Error bounds on the π population of C4 in 1,2-azaborine

1,2-Azaborine, C₄H₆BN, is the planar ring NH–BH–CH–CH–CH–CH, numbered 1 to 6 in that order. The ring atoms lie on a circle in the yz plane, with z pointing from its centre to N1 and numbers increasing from +z towards +y, and outside bonds are radial. It has N1–B2 = 1.44, B2–C3 = 1.52, C3–C4 = 1.38, C4–C5 = 1.42, C5–C6 = 1.37, C6–N1 = 1.36, N–H = 1.01, B–H = 1.19 and C–H = 1.09 Å. Ĥ is the Coulomb Hamiltonian of 6 π electrons (36 more are frozen) in 6 orbitals: π₁² π₂² π₃² of Hartree–Fock (RHF) in cc-pVDZ, and the 3 virtual π combinations closest to the STO-3G space. Its rounded integrals define a finite-basis problem, not the continuum one. Energies are in mEh, with totals counted from E(RHF) = −234.153 Eh. The Fock levels are π₁ −533 (47% on N1), π₂ −390 (36% on C4), π₃ −299 (30% on C3), π₄ 212 (30% on C4), π₅ 279 (42% on B2) and π₆ 458. Percentages are uncertified weights of orbitals on atoms and, below, of vectors in excitations i → a of the RHF determinant (only the largest are listed).

ψ is the lowest of 175 ¹A′ states (in Cs), and A is the π population of C4, the number of electrons in its atomic orbital. Operators are projected on these states. Atomic orbitals are the valence STO-3G functions, projected on the active orbitals and Löwdin-orthogonalized. Enclose ⟨A⟩ in ψ from the means E, a and standard deviations σ, Δ of Ĥ, A in trial states φ: the normalized Møller–Plesset wavefunctions through a given order. A sharp floor under the second level may be used. Bounds are rounded outwards. Widths are taken from the printed bounds; other table entries, intermediate steps and diagnostics use unrounded values.

As an exception, ratios quoted in the text come from the printed numbers. Bounds on sin θ and the margin after ± are rounded up, and the worst-case cos θ down.

The one-electron matrix of A has the rounded eigenvalues 0 (×5), 1. Filling the unrounded ones from either end with 3 pairs gives A₋ = 0 ≤ A ≤ A₊ = 2. Shell by shell, RHF gives 2×0.0514 (π₁) + 2×0.3589 (π₂) + 2×0.0386 (π₃) ≈ 0.898. The determinant's Δ² = 2×0.326² (π₂ → π₄) + 2×0.269² (π₂ → π₆) + 2×0.139² (π₂ → π₅) + 2×0.123² (π₁ → π₄) + 2×0.107² (π₃ → π₄) + 2×0.102² (π₁ → π₆) + … ≈ 0.703², and its σ² = 207² is 12% π₂ π₃ → π₄ π₅, 11% π₂² → π₄² and 8.8% π₃² → π₅². The second ¹A′ level (57% π₃ → π₄), rounded down, is β = 216. A verified Cholesky factorization of Ĥ − β plus a rank-one term proves that only ψ lies below it (this step needs the whole matrix, and is not timed below).

Write ψ = φ cos θ + χ sin θ, with χ ⊥ φ. Any admixture of levels above β adds to the spread of φ's energy, so (Temple, Eckart) tan θ ≤ σ/(β − E), which for order 1 is 85.15/(216 + 42.8): at worst, sin θ = 0.3126 and cos θ = 0.9498. If B ⪰ 0 has mean b in φ, Cauchy–Schwarz gives ⟨B⟩ ≥ ⟨ψ|B|φ⟩²/b ≥ (b cos θ − Δ sin θ)²/b for a positive bracket (Weinhold). Here a = 0.900 and Δ = 0.6509. For B = A the bracket is 0.900×0.9498 − 0.6509×0.3126 = 0.651, so ⟨A⟩ ≥ 0.651²/0.900 ≈ 0.47. For B = 2 − A the bracket is 1.100×0.9498 − 0.6509×0.3126 = 0.841, so ⟨A⟩ ≤ 2 − 0.841²/1.100 ≈ 1.36. Without Δ, the bound a ± (A₊ − A₋) sin θ = 0.900 ± 0.626 is 1.4 times as wide.

The same steps for each trial state, with the milliseconds taken to find it, give:
φ | dimension | ms | E | σ | a | Δ | sin θ ≤ | lower | upper
RHF | 1 | <0.1 | 0.0 | 207 | 0.898 | 0.703 | 0.693 | 0.02 | 1.92
order 1 | 55 | 0.2 | −42.8 | 85.2 | 0.900 | 0.651 | 0.313 | 0.47 | 1.36
order 2 | 165 | 0.2 | −50.4 | 43.0 | 0.911 | 0.627 | 0.160 | 0.70 | 1.13
order 3 | 175 | 0.3 | −52.3 | 23.3 | 0.919 | 0.616 | 0.0864 | 0.80 | 1.04
order 4 | 175 | 0.4 | −52.8 | 12.6 | 0.923 | 0.610 | 0.0469 | 0.86 | 0.99
order 6 | 175 | 0.5 | −53.0 | 3.58 | 0.927 | 0.606 | 0.0134 | 0.910 | 0.943
order 8 | 175 | 0.6 | −53.0 | 0.950 | 0.9273 | 0.605 | 0.00354 | 0.9230 | 0.9316

The RHF value, 0.89794, is first excluded by order 6, and order 8 proves that correlation in this space raises ⟨A⟩ by 0.0250 to 0.0337. The width at order 8 is 29% of 0.0294, the distance from RHF's 0.8979 to the uncertified true 0.9273.

Diagonalization (uncertified) gives E₀ = −53.04 and ⟨A⟩ = 0.92728, and locates the slack. For some of the trial states, the table compares the bound on sin θ that an exact E₀ would allow with the true value, and then shows what the error χ is made of and how much it changes ⟨A⟩:
φ | E − E₀ | Eckart's √((E − E₀)/(β − E₀)) | true sin θ | χ | cosine of χ and (A − a)φ | linear term, sin 2θ ⟨χ, Aφ⟩ | ⟨A⟩ − a
order 1 | 10 | 0.20 | 0.13 | 75% doubles | 0.16 | 0.027 | 0.027
order 2 | 2.7 | 0.10 | 0.067 | 63% doubles | 0.20 | 0.017 | 0.016
order 3 | 0.75 | 0.053 | 0.036 | 55% doubles | 0.20 | 0.0086 | 0.0086
order 4 | 0.21 | 0.028 | 0.019 | 51% doubles | 0.18 | 0.0041 | 0.0040
order 6 | 0.015 | 0.0075 | 0.0048 | 45% doubles | 0.11 | 0.00063 | 0.00063

At order 2, the bound on sin θ is 2.4 times the truth: it allows for an error only 269 above E₀, while the root-mean-square excitation is 639. For order 2, (A − a)φ is 96% singles and χ mainly doubles, and taking the two as parallel overstates the linear term 5.0-fold.

With order 8's sin θ ≤ 0.00354, the same quantity at some other places is bounded too:
place | range | RHF | a | Δ | lower | upper
N1 | [0, 2] | 1.5573 | 1.5228 | 0.556 | 1.5188 | 1.5267
B2 | [0, 2] | 0.4502 | 0.4783 | 0.565 | 0.4743 | 0.4824
C3 | [0, 2] | 1.0277 | 0.9994 | 0.604 | 0.9950 | 1.0037
C5 | [0, 2] | 1.1284 | 1.0948 | 0.608 | 1.0904 | 1.0991
C6 | [0, 2] | 0.9384 | 0.9775 | 0.605 | 0.9732 | 0.9818

This proves the order B2 < C4 < C6 < C3 < C5 < N1.